Bounds on ground-state correlations in the t–J model on the square bilayer at n = 5/6

Spin-½ electrons move on an infinite two-dimensional lattice with sites A and B in each cell, and the operators c are projected so that no site is doubly occupied. Each cell's bonds, with the far end's cell offset in brackets, are of two types:
  α: A–A(1,0), B–B(1,0), A–A(0,1), B–B(0,1), with t = 1, J = 0.3
  β (between the layers): A–B, with t = 0.7, J = 0.15
Each site has five bonds.

  H = Σ_bonds [−t T_ij + J(S_i·S_j − (1/4) n_i n_j)],

with T_ij = Σ_σ (c†_iσ c_jσ + h.c.), n_i = n_i↑ + n_i↓ and S_i the spin at i. There are n = 5/6 electrons per site, or 5/3 per cell, and e is the ground-state energy per site. What can be proved about ⟨S(A00)·S(A01)⟩ and ⟨T(A00,A01)⟩ and about other local means, in any ground state averaged over the translations and point symmetries of H? Sites are named by position, so B10 is site B of cell (1,0).

Bounds and proved ranges are rounded outwards (lower ends down, upper ends up), and a tiny safety margin can shift even round values. Percentages and ratios come from the printed numbers.

Averaging also over spin rotations changes none of the means bounded here. The state's expectation values (moments) have the given density, and obey four more kinds of constraint. Minimizing and maximizing a mean over all symmetric moments that do so is a semidefinite program, whose dual certifies the range.

Positivity: ⟨O†O⟩ ≥ 0 for every O on one bond, and for all linear combinations of the following. Operators are taken from windows: those of radius 0 to 3, counted in bonds, around the sites A00 A01 A10 hold 3, 13, 31 and 57 sites. The largest supplies c_i. That of radius 1 supplies S_i; n_i; c†_i c_j; c_i c_j; ñ_i c_j; S_i c_j; S_i S_j. Here a pair i, j is a bond; ñ_i = n_i − 2/3. Adjoints and all spin components are included. These involve 799 moments and give e ≥ −0.859.

Energy: a ground state lies below every trial state. Uncorrelated sites, filled at random, have energy −15/128. A Fermi sea with one fixed spin direction on each site in a doubled cell (a net spin of 0.17 per site, densities that differ by up to 0.34 on equivalent sites) gives e ≤ −0.553. Separate strips holding 4/5 of the bonds, in matrix-product states of bond dimension 120, give e ≤ −0.630. So the moments' energy is held below −0.630.

Stationarity: ⟨[H, O]⟩ = 0 for every number-conserving O. A search among O of low degree gave no independent equations with no new moments.

Stability: the state is a ground state of H − μN for some chemical potential μ, so ⟨O†[H − μN, O]⟩ ≥ 0. This is imposed for linear combinations of one-site operators from the window of radius 1. Since μ is unknown, they have to conserve N. For Hermitian O it is the sum rule ⟨[O, [H, O]]⟩ ≥ 0:
  O = n(A00) gives 0.7⟨T(A00,B00)⟩ + 4⟨T(A00,A01)⟩ ≥ 0;
  O = Sᶻ(A00) gives 0.175⟨T(A00,B00)⟩ − 0.1⟨S(A00)·S(B00)⟩ + ⟨T(A00,A01)⟩ − 0.8⟨S(A00)·S(A01)⟩ ≥ 0.

The table has the proved ranges as constraints are added, and then as some are weakened again.
constraints | ⟨S(A00)·S(A01)⟩ | ⟨T(A00,A01)⟩ | seconds
single bonds and energy | −0.626 to 0.180 | −0.016 to 0.334 | <0.1
positivity and energy | −0.293 to 0.166 | 0.104 to 0.301 | 6
+ stationarity | −0.293 to 0.166 | 0.104 to 0.301 | 7
+ stability | −0.293 to 0.166 | 0.104 to 0.301 | 7
all four, with the mean-field ceiling −0.553 | −0.298 to 0.179 | 0.063 to 0.301 | 6
no energy ceiling | −0.307 to 0.190 | −0.001 to 0.301 | 6
no energy ceiling and no stability | −0.307 to 0.209 | −0.301 to 0.301 | 6
For ⟨S(A00)·S(A01)⟩, stationarity leaves the range as it is. The ceiling adds little. For ⟨T(A00,A01)⟩, stationarity leaves the range as it is. With no ceiling it is 1.5 times as wide, and there stability cuts 50% of the range.

With all constraints, the proved ranges are these, beside uncertified values.
mean | bonds apart | proved range | best trial state | mean field
⟨T(A00,A01)⟩ | 1 | 0.104 to 0.301 | 0.170 | 0.181
⟨T(A00,B00)⟩ | 1 | −0.310 to 0.334 | 0.233 | 0.092
⟨T(A00,A20)⟩ | 2 | −0.350 to 0.337 | −0.007 | 0.003
⟨T(A00,B01)⟩ | 2 | −0.279 to 0.217 | −0.031 | −0.042
⟨T(A00,A11)⟩ | 2 | −0.317 to 0.270 | 0.025 | −0.081
⟨S(A00)·S(A01)⟩ | 1 | −0.293 to 0.166 | −0.159 | −0.068
⟨S(A00)·S(B00)⟩ | 1 | −0.566 to 0.199 | 0.024 | −0.009
⟨S(A00)·S(B01)⟩ | 2 | −0.549 to 0.250 | −0.026 | 0.003
⟨S(A00)·S(A11)⟩ | 2 | −0.547 to 0.250 | 0.025 | 0.179
⟨S(A00)·S(A20)⟩ | 2 | −0.566 to 0.250 | −0.0001 | 0.180
⟨n(A00) n(A01)⟩ | 1 | 0.666 to 0.771 | 0.686 | 0.701
⟨n(A00) n(B00)⟩ | 1 | 0.666 to 0.803 | 0.678 | 0.667
⟨n(A00) n(B01)⟩ | 2 | 0.586 to 0.802 | 0.687 | 0.670
⟨n(A00) n(A20)⟩ | 2 | 0.581 to 0.808 | 0.692 | 0.718
⟨n(A00) n(A11)⟩ | 2 | 0.587 to 0.801 | 0.693 | 0.715

The sign of the spin correlation is left open for ⟨S(A00)·S(A01)⟩, ⟨S(A00)·S(B00)⟩, ⟨S(A00)·S(B01)⟩, ⟨S(A00)·S(A11)⟩ and ⟨S(A00)·S(A20)⟩. The ranges exclude none of the mean-field values. The energy itself is known to 45% of the 0.513 gained over the uncorrelated sites: −0.859 ≤ e ≤ −0.630.